Consistent marginals for the spin-½ XXZ chain with a Dzyaloshinskii–Moriya term

Each site n ∈ ℤ has a spin Sₙ of length ½ (ħ = 1), and

H = Σₙ [SˣₙSˣₙ₊₁ + SʸₙSʸₙ₊₁ + 3 SᶻₙSᶻₙ₊₁ + 0.5 (SᶻₙSˣₙ₊₁ − SˣₙSᶻₙ₊₁)].

Bound the ground-state energy per site, e, by requiring a cluster's density matrix to look translation invariant.

Gaps and percentages come from the printed, rounded numbers, unless stated otherwise.

On S₁S₂S₃, sharing each term equally among its copies gives

K = (1/2) (Sˣ₁Sˣ₂ + Sʸ₁Sʸ₂ + Sˣ₂Sˣ₃ + Sʸ₂Sʸ₃) + (3/2) (Sᶻ₁Sᶻ₂ + Sᶻ₂Sᶻ₃) + (1/4) (Sᶻ₁Sˣ₂ − Sˣ₁Sᶻ₂ + Sᶻ₂Sˣ₃ − Sˣ₂Sᶻ₃),

whose translates add up to H. The lowest of the 8 levels of K is −0.90873. The lowest is a root of 256λ⁴ − 184λ² + 26λ + 1. So e ≥ −0.9088 (bounds are verified and rounded outwards). Averaged over translations, the true state has the same reduced density matrix (marginal) on S₁S₂ and S₂S₃, and minimizing ⟨K⟩ under that condition raises the bound to −0.8904. To see what matters, each row below requires one more operator to have the same mean on all its copies in the cluster. Each was picked for its gain and simplicity, from up to 13 tried at that step.

operator | copies' means in the previous optimal density matrix | e ≥ | part of the full gain so far
SᶻₙSˣₙ₊₁ | −0.027, −0.046 | −0.9077 | 6%
SᶻₙSˣₙ₊₁ − SˣₙSᶻₙ₊₁ | −0.087, −0.051 | −0.8904 | 100%

The multipliers of these conditions add terms that cancel between translates. Rounded, they give the certificate

K′ = 0.5 (Sˣ₁Sˣ₂ + Sʸ₁Sʸ₂) + 0.5 (Sˣ₂Sˣ₃ + Sʸ₂Sʸ₃) + 1.5 Sᶻ₁Sᶻ₂ + 1.5 Sᶻ₂Sᶻ₃ − 0.6 (Sᶻ₁Sˣ₂ − Sˣ₁Sᶻ₂) + 1.1 (Sᶻ₂Sˣ₃ − Sˣ₂Sᶻ₃) + 1.8 Sᶻ₁Sˣ₂ − 1.8 Sᶻ₂Sˣ₃.

The lowest of the 8 levels of K′ is −0.89132. So e ≥ −0.8914. The last row's −0.8904 uses the multipliers before rounding, in a separate certificate.

On S₁…S₅, equal shares give −0.8820, and equal marginals on S₁…S₄ and S₂…S₅ give −0.8493.

operator | copies' means in the previous optimal density matrix | e ≥ | part of the full gain so far | lost if only this row is dropped (from unrounded values)
SˣₙSˣₙ₊₁ + SʸₙSʸₙ₊₁ | −0.29, −0.16, −0.16, −0.29 | −0.8676 | 44% | 7%
SᶻₙSˣₙ₊₃ | −0.020, −0.056 | −0.8654 | 51% | 2%
SˣₙSᶻₙ₊₁ | 0.053, 0.016, 0.013, −0.002 | −0.8608 | 65% | 29%
SᶻₙSᶻₙ₊₁ | −0.221, −0.209, −0.204, −0.217 | −0.8554 | 81% | 16%
SᶻₙSˣₙ₊₁ − SˣₙSᶻₙ₊₁ | −0.018, −0.023, −0.023, −0.043 | −0.8504 | 97% | 16%

Rounded, the multipliers of these conditions give

K″ = 0.18 (Sˣ₁Sˣ₂ + Sʸ₁Sʸ₂) + 0.34 (Sˣ₂Sˣ₃ + Sʸ₂Sʸ₃) + 0.26 (Sˣ₃Sˣ₄ + Sʸ₃Sʸ₄) + 0.22 (Sˣ₄Sˣ₅ + Sʸ₄Sʸ₅) + 0.46 Sᶻ₁Sᶻ₂ + 0.9 Sᶻ₂Sᶻ₃ + 1.2 Sᶻ₃Sᶻ₄ + 0.44 Sᶻ₄Sᶻ₅ + 0.6 (Sᶻ₁Sˣ₂ − Sˣ₁Sᶻ₂) − 0.7 (Sᶻ₂Sˣ₃ − Sˣ₂Sᶻ₃) + 0.82 (Sᶻ₃Sˣ₄ − Sˣ₃Sᶻ₄) − 0.22 (Sᶻ₄Sˣ₅ − Sˣ₄Sᶻ₅) + 0.08 Sᶻ₁Sˣ₄ − 0.08 Sᶻ₂Sˣ₅ + 0.88 Sˣ₁Sᶻ₂ − 1.52 Sˣ₂Sᶻ₃ + 1.52 Sˣ₃Sᶻ₄ − 0.88 Sˣ₄Sᶻ₅.

The lowest of the 32 levels of K″ is −0.8523. So e ≥ −0.8523. The last row's −0.8504 uses the multipliers before rounding, and the full −0.8493 uses all the conditions, in separate certificates.

Matrix-product states of bond dimension χ give e ≤ −0.8290 (χ = 2), −0.8309 (χ = 4) and −0.8310 (χ = 8 to 32). The best product state found has −0.7500, so the correlation energy is about 0.0810. The table's three lower bounds impose no condition, equal means for the terms of H, and equal marginals. The gap from the third to −0.8310 is given relative to the correlation energy.

cluster | states | no condition | terms of H | marginals | gap | time
S₁S₂ | 4 | −1.281 | −1.281 | −1.281 | 556% | 0.4 s
S₁S₂S₃ | 8 | −0.9088 | −0.9088 | −0.8904 | 73% | 0.01 s
S₁…S₄ | 16 | −0.955 | −0.902 | −0.8904 | 73% | 0.02 s
S₁…S₅ | 32 | −0.8820 | −0.864 | −0.8493 | 23% | 0.03 s
S₁…S₆ | 64 | −0.898 | −0.860 | −0.8493 | 23% | 0.1 s
S₁…S₇ | 128 | −0.869 | −0.849 | −0.8381 | 8.8% | 2 s

Hence −0.8381 ≤ e ≤ −0.8310. The lower bound comes from the marginals on S₁…S₇, by a separate certificate that is not printed. On S₁…S₇, operators outside H close 61% of the gap left at −0.849.

uncertified mean (a selection) | optimum on 3 spins | on 7 | trial state
SˣₙSˣₙ₊₁ + SʸₙSʸₙ₊₁ | −0.243 | −0.178 | −0.158
SᶻₙSᶻₙ₊₁ | −0.216 | −0.220 | −0.225
SᶻₙSˣₙ₊₁ − SˣₙSᶻₙ₊₁ | 0.000 | −0.0001 | −0.0001

The optimum has entropy 1.00 bits on S₁S₂S₃ but 1.17 on S₁S₂, a drop that no translation-invariant state can have. On S₁…S₇ the drop is 0.23 bits.

With coefficient g on O = SᶻₙSˣₙ₊₁ − SˣₙSᶻₙ₊₁, equal marginals within S₁…S₆ and freshly optimized trial states with χ ≤ 16 give:

g | e ≥ | e ≤ | product state | gap | ⟨O⟩ at the optimum | in the trial state
0.25 | −0.850 | −0.831 | −0.750 | 23% | −0.0001 | −0.00004
0.5 | −0.8493 | −0.8310 | −0.7500 | 23% | −0.0001 | −0.0001
0.75 | −0.853 | −0.835 | −0.750 | 21% | −0.079 | −0.054
1 | −0.883 | −0.855 | −0.750 | 27% | −0.151 | −0.104
1.5 | −0.965 | −0.925 | −0.750 | 23% | −0.165 | −0.170